Thermal correlation of the spin-½ XXZ model on the square-kagome lattice at T = 16

The infinite square-kagome lattice has sites A to F in each cell (x,y). The bonds are A–B, A–C, A–D, A–F(0,−1), B–C(1,0), B–E, B–F(0,−1), C–D, C–E(−1,0), D–E, D–F, E–F and their translates, where a bare letter means cell 0. Each site has Pauli matrices X, Y, Z, and H is the sum of XᵢXⱼ + YᵢYⱼ + 4 ZᵢZⱼ over bonds. Bound ⟨Z₁Z₂⟩, where spin 1 is on A and spin 2 is on B, in any equilibrium state at temperature T = 16 that has all of H's symmetries.

Bounds are rounded outwards (lower ones down, upper ones up), unless marked "about". Gaps come from the printed numbers.

In equilibrium no local operator a can lower the free energy, which gives the energy–entropy balance ⟨a†[H,a]⟩/T ≥ ⟨a†a⟩ ln(⟨a†a⟩/⟨aa†⟩). The right side is convex, and so at least its tangent (1 + t)⟨a†a⟩ − c⟨aa†⟩ whenever c ≥ eᵗ.

Number the nearby sites 3 = C, 4 = D, 5 = F(0,−1), 6 = C(1,0), 7 = E. Then [H, X₁] = −2iZ₁Y₂ + 8iY₁Z₂ − 2iZ₁Y₃ + 8iY₁Z₃ − 2iZ₁Y₄ + 8iY₁Z₄ − 2iZ₁Y₅ + 8iY₁Z₅ and [H, Z₁] = −2iY₁X₂ + 2iX₁Y₂ − 2iY₁X₃ + 2iX₁Y₃ − 2iY₁X₄ + 2iX₁Y₄ − 2iY₁X₅ + 2iX₁Y₅, and so on. Symmetry, with complex conjugation, reduces the averages needed below to m₁ = ⟨Z₁Z₂⟩, m₂ = ⟨X₁X₂⟩, m₃ = ⟨X₁X₃⟩, m₄ = ⟨Z₁Z₃⟩, m₅ = ⟨Z₂Z₃⟩, m₆ = ⟨Z₂Z₄⟩, m₇ = ⟨X₂X₃⟩ and m₈ = ⟨X₂X₄⟩. Each inequality is scaled to whole numbers.

For a lower bound:
a = X₁X₂ − Y₁Y₂ has ⟨a†a⟩ = 2 + 2m₁, ⟨aa†⟩ = 2 + 2m₁ and ⟨a†[H,a]⟩ = −32m₁ − 8m₂ − 16m₃ − 96m₄ − 32m₅ − 32m₆, and with t = 0, c = 1 gives −4m₁ − m₂ − 2m₃ − 12m₄ − 4m₅ − 4m₆ ≥ 0.
a = X₂ + X₁ + iY₁Z₂ + iZ₁Y₂ has ⟨a†a⟩ = 4 − 4m₁ + 8m₂, ⟨aa†⟩ = 4 + 4m₁ and ⟨a†[H,a]⟩ = 24 − 56m₁ + 32m₂ − 48m₃ − 32m₄ + 32m₅ + 32m₆ − 16m₇ − 16m₈, and with t = 3/2, c = 9/2 gives 19 + 49m₁ − 36m₂ − 6m₃ − 4m₄ + 4m₅ + 4m₆ − 2m₇ − 2m₈ ≥ 0.
a = X₂ − X₁ − iY₁Z₂ + iZ₁Y₂ has ⟨a†a⟩ = 4 − 4m₁ − 8m₂, ⟨aa†⟩ = 4 + 4m₁ and ⟨a†[H,a]⟩ = 40 − 72m₁ − 96m₂ − 16m₃ − 32m₄ + 32m₅ + 32m₆ + 16m₇ + 16m₈, and with t = 3/2, c = 9/2 gives 21 + 47m₁ + 28m₂ − 2m₃ − 4m₄ + 4m₅ + 4m₆ + 2m₇ + 2m₈ ≥ 0.
The positive operator (1 + Z₂Z₅)(1 + Z₁Z₅) gives 1 + m₁ + 2m₄ ≥ 0.
The positive operator (1 + X₂X₅)(1 + X₁X₅) gives 1 + m₂ + 2m₃ ≥ 0.
Added with weights 12, 6, 7, 98, 36, these make 395 + 673m₁ + 4m₂ − 2m₃ + 4m₅ + 4m₆ + 2m₇ + 2m₈ ≥ 0. As no m exceeds 1 in size, m₁ ≥ −413/673, about −0.614.

For an upper bound:
a = X₁X₂ + Y₁Y₂ has ⟨a†a⟩ = 2 − 2m₁, ⟨aa†⟩ = 2 − 2m₁ and ⟨a†[H,a]⟩ = −32m₁ − 8m₂ − 16m₃ − 32m₄ + 32m₅ + 32m₆, and with t = 0, c = 1 gives −4m₁ − m₂ − 2m₃ − 4m₄ + 4m₅ + 4m₆ ≥ 0.
a = X₂ + X₁ − iY₁Z₂ − iZ₁Y₂ has ⟨a†a⟩ = 4 + 4m₁, ⟨aa†⟩ = 4 − 4m₁ + 8m₂ and ⟨a†[H,a]⟩ = −24 − 56m₁ − 16m₂ − 32m₃ − 96m₄ − 32m₅ − 32m₆, and with t = 1/2, c = 5/3 gives −5 − 97m₁ + 74m₂ − 12m₃ − 36m₄ − 12m₅ − 12m₆ ≥ 0.
a = X₂ − X₁ + iY₁Z₂ − iZ₁Y₂ has ⟨a†a⟩ = 4 + 4m₁, ⟨aa†⟩ = 4 − 4m₁ − 8m₂ and ⟨a†[H,a]⟩ = −40 − 72m₁ − 16m₂ − 32m₃ − 96m₄ − 32m₅ − 32m₆, and with t = 1/2, c = 5/3 gives −11 − 103m₁ − 86m₂ − 12m₃ − 36m₄ − 12m₅ − 12m₆ ≥ 0.
The positive operator (1 + Z₂Z₅)(1 + Z₁Z₅) gives 1 + m₁ + 2m₄ ≥ 0.
The positive operator (1 + X₂X₅)(1 + X₁X₅) gives 1 + m₂ + 2m₃ ≥ 0.
Added with weights 6, 1, 1, 47, 18, these make 49 − 177m₁ − 2m₄ ≥ 0. As no m exceeds 1 in size, m₁ ≤ 17/59, about 0.288.

Imposing this for every a on k connected sites, at 12 equally spaced t up to ±1.1, with stationarity and positive density matrices on k + 1 sites, is a semidefinite program. Gaps are relative to the size of a 14-site cluster's uncertified −0.19.
k | shapes of k sites | unknown averages | m₁ ≥ | m₁ ≤ | gap | time
1 | 2 | 4 | −1.000 | 1.000 | 1053% | 0.2 s
2 | 2 | 14 | −0.565 | 0.125 | 363% | 0.3 s
3 | 6 | 127 | −0.378 | −0.041 | 177% | 7 s

At k = 3, the range is [−1.000, 1.000] without the balance inequalities, [−0.788, 0.078] with only the negative t, [−0.380, −0.035] with only the positive t, and [−0.404, −0.035] with four t up to ±0.9. Leaving out stationarity changes neither end by as much as 0.001. At other temperatures, with the t spaced to suit, it is [−0.072, −0.047] at T = 64, [−0.164, −0.067] at T = 32, [−0.692, 0.117] at T = 8 and [−0.914, 0.279] at T = 4.